The ground-state spin of Fe₈ as a triply bridged double cubane

All 8 sites are Fe³⁺ (s = 5/2). H = Σ J Sᵢ·Sⱼ over 15 bonds (model values, cm⁻¹):
J = 40 on 1–2, 1–3, 1–4, 2–3, 2–4, 3–4, 5–6, 5–7, 5–8, 6–7, 6–8, 7–8
J = 10 on 2–7, 3–6, 4–5
Without diagonalizing, which total spin from 0 to 20 has the least energy E(S)? M is the total Sᶻ.

Bounds are rounded outwards (lower ones down, upper ones up). Differences and the percentage come from the printed bounds.

Lieb–Mattis fails on the loop 1–2–3–1, with its 3 antiferromagnetic bonds. A best collinear state turns 2, 3, 5, 8 down and frustrates 1–4, 2–3, 5–8, 6–7, for an energy −3187.5 + 2×1000 = −1187.5 and |M| = 0.

S(A) sums the spins on the sites A, and a ⊗ b → c gives the sizes of two spins and of their sum. In a coupled state Sᵢ acts as gᵢS(A) (projection theorem), with g = 1 at first. Joining A to B adds the energy K times the product S(A)·S(B), where K = Σ J gᵢgⱼ over the bonds between them:
  Align S(2,3) to 5: g = 1/2, inner bonds 40×6.25 = 250.
  Align S(6,7) to 5: g = 1/2, inner bonds 40×6.25 = 250.
  S₁ with S(2,3), 5/2 ⊗ 5 → 5/2: product (8.75 − 8.75 − 30)/2 = −15, K = 2×40×(1/2) = 40, energy −600; g scales by (8.75 − 15)/8.75 = −5/7 and 12/7.
  S(1,2,3) with S₅, 5/2 ⊗ 5/2 → 5: product (30 − 8.75 − 8.75)/2 = 6.25, K = 0, energy 0; g scales by 1/2 and 1/2.
  S(1,2,3,5) with S₄, 5 ⊗ 5/2 → 5/2: product (8.75 − 30 − 8.75)/2 = −15, K = 40×(−5/14) + 2×40×(3/7) + 10×(1/2) = 25, energy −375; g scales by (30 − 15)/8.75 = 12/7 and −5/7.
  S(1…5) with S(6,7), 5/2 ⊗ 5 → 5/2: product (8.75 − 8.75 − 30)/2 = −15, K = 2×10×(1/2)×(36/49) + 2×40×(1/2)×(6/7) = 2040/49, energy −30600/49; g scales by (8.75 − 15)/8.75 = −5/7 and 12/7.
  S(1…7) with S₈, 5/2 ⊗ 5/2 → 0: product (0 − 8.75 − 8.75)/2 = −8.75, K = 40×(−30/49) + 2×40×(6/7) = 2160/49, energy −2700/7.
So min E ≤ 2×250 − 600 − 375 − 30600/49 − 2700/7 = −72775/49, with S = 0. A matrix-product state certifies E(0) ≤ −1525.6. Any sector with a lower bound above that is out.

Split H − 80M into solvable pieces, whose minima add up to a lower bound. M′ is a piece's own M:
  10 S₂·S₇ is least at 5/2 ⊗ 5/2 → 0: 10×(−8.75) = −87.5; likewise S₃·S₆ and S₄·S₅
  20 S(1,2,3,4)² − 80M′ is least at spin 1: 20×2 − 80×1 = −40; likewise S(5,6,7,8)²
The pieces' fields total 80 on every site. Subtract the squares' s(s+1) terms, 1400. The sum is −3×87.5 − 2×40 − 1400 = −1742.5, so at M = S, E(S) ≥ −1742.5 + 80S. That reaches −1525.6 at S ≈ 2.71, and excludes S ≥ 3.

A moment bound minimizes ⟨H⟩ requiring only ⟨O†O⟩ ≥ 0 for spin polynomials O of a given degree (at degree 3, scalars and vectors on connected sites), and that S² acts as S(S+1) in the moments used. Optimality adds two facts about a sector's lowest state: ⟨[H, Sᵢ·Sⱼ×Sₖ]⟩ = 0, and ⟨[O, [H, O]]⟩ ≥ 0 for O = Σ c Sᵢ·Sⱼ. Certified bounds on E(S) (costs are for S = 0), with a dash where one wasn't run:
S | multiplets | degree 1 (6 moments, <0.1 s) ≥ | degree 2 (59, <0.1 s) ≥ | + optimality (59, 0.2 s) ≥ | + degree 3 (305, 0.8 s) ≥ | trial ≤
0 | 2666 | −1662.6 | −1542.5 | −1542.2 | −1529.9 | −1525.6
1 | 7700 | −1642.6 | −1522.6 | −1521.9 | −1510.1 | −1503.8
2 | 11,900 | −1602.6 | −1481.8 | – | – | –
The spins not listed are already excluded.

Degree 1 removes none; degree 2 removes S = 1 and 2. E(0) is enclosed to 4.3 cm⁻¹ (0.28% of 1525.6). So the ground state has S = 0, as the collinear state suggests. The lowest level of another spin lies between −1510.1 + 1525.6 = 15.5 and −1503.8 + 1529.9 = 26.1 cm⁻¹ higher.

Uncertified, symmetrized ⟨Sᵢ·Sⱼ⟩ at S = 0 in the last relaxation (trial state in brackets), for one bond of each symmetry class: −2.93 (−2.86) on 1–2, −2.67 (−2.74) on 2–3, −6.16 (−6.03) on 2–7.